Lowest level of a nonomino with free and attractive walls

· A B ·
C D E ·
F G H I

In the union of these 9 unit squares, a particle has the energy ∫|∇ψ|² + ∮αψ², so that ∂ψ/∂n + αψ = 0 on the boundary. Here α = −1 along the top of AB; and α = 0 (free, or Neumann) on every other wall. Bound the lowest eigenvalue λ, in the continuum. How does λ respond to a change of one wall?

Bounds are rounded outwards (lower ones down, upper ones up). Gaps come from the printed bounds.

A constant ψ gives λ ≤ (−1×2)/9 = −2/9. Along a straight run of squares, the energy per unit probability is at least the lowest level of an interval with the same length and end coefficients.

direction | runs | length | α at the ends | level ≥
along x | AB | 2 | 0, 0 | 0
along x | CDE | 3 | 0, 0 | 0
along x | FGHI | 4 | 0, 0 | 0
along y | ADG, BEH | 3 | −1, 0 | −1.0097
along y | CF | 2 | 0, 0 | 0
along y | I | 1 | 0, 0 | 0

No square's two runs are cheaper than A's, so slicing gives λ ≥ −1.0097.

From above, try a piecewise bilinear ψ with these corner values:

 · 18 19 19  ·
 2  5  7  7  ·
 2  2  2  2  1
 1  1  1  1  1

Summed over A to I, ∫|∇ψ|² = (952 + 864 + 36 + 106 + 150 + 6 + 6 + 6 + 4)/6 = 355 and ∫ψ² = (5878 + 6516 + 288 + 628 + 804 + 84 + 84 + 84 + 58)/36 = 1202/3. The integral of ψ² is 2110/3 where α = −1. So λ ≤ −1045/1202 ≤ −0.8693.

Hersch's method gives each shared edge its own number p, and adds p∫ψ² over that edge to the energy on one side and −p∫ψ² on the other, which changes nothing in total. Each square then separates into intervals with these Robin coefficients at their ends (α at walls), and λ is at least the lowest square's level. The table gives each interval's two coefficients and its ground state, with rounded constants and coordinates measured within the square, and adds up the exact levels, each rounded down.

square | x ends: ground state | y ends: ground state | level ≥
A | (0, −0.033): cosh(0.183x) | (1.243, −1): sinh(0.964y + 1.0) | −0.0334 − 0.9291 = −0.9625
B | (0.033, 0): cos(0.181(1−x)) | (1.013, −1): sinh(0.998y + 2.4) | 0.0326 − 0.9960 = −0.9634
C | (0, −1.005): cosh(1.20x) | (0.586, 0): cos(0.698(1−y)) | −1.4493 + 0.4875 = −0.9618
D | (1.005, −0.032): cos(0.838x − 0.88) | (0.785, −1.243): cosh(1.29y + 0.71) | 0.7018 − 1.6634 = −0.9616
E | (0.032, 0): cos(0.178(1−x)) | (1.119, −1.013): sinh(0.997y + 1.4) | 0.0316 − 0.9946 = −0.9630
F | (0, −0.224): cosh(0.492x) | (0, −0.586): cosh(0.849y) | −0.2418 − 0.7204 = −0.9622
G | (0.224, −0.118): cos(0.277x − 0.68) | (0, −0.785): cosh(1.02y) | 0.0768 − 1.0400 = −0.9632
H | (0.118, 0.739): cos(0.852x − 0.14) | (0, −1.119): cosh(1.30y) | 0.7260 − 1.6874 = −0.9614
I | (−0.739, 0): cosh(0.981(1−x)) | (0, 0): 1 | −0.9621

Hence λ ≥ −0.9634, set by B. Subdividing tightens this. Each row below uses the optimal p on its grid for the lower bound, and Rayleigh–Ritz with piecewise biquadratic functions for the upper one. Graded parts grow as 1:3:5:… from both ends.

parts per side | numbers p | functions | lower | upper | gap/(−upper) | time
1 | 11 | 51 | −0.9628 | −0.9495 | 1.4% | 5 ms
2 equal | 58 | 173 | −0.9583 | −0.9525 | 0.61% | 10 ms
4 graded | 260 | 633 | −0.9552 | −0.9536 | 0.17% | 20 ms
8 graded | 1096 | 2417 | −0.95423 | −0.95380 | 0.045% | 70 ms
16 graded | 4496 | 9441 | −0.95395 | −0.95383 | 0.013% | 0.4 s

With a single wall changed, the same two methods give these enclosures of λ, for six of the eight walls.

wall | α | lower | upper
bottom of FGHI | 0 → ∞ | −0.9371 | −0.9368
top of C | 0 → ∞ | −0.8933 | −0.8845
top of I | 0 → ∞ | −0.9446 | −0.9432
left of A | 0 → ∞ | −0.4253 | −0.4232
right of BE | 0 → ∞ | −0.3374 | −0.3366
right of I | 0 → ∞ | −0.9515 | −0.9512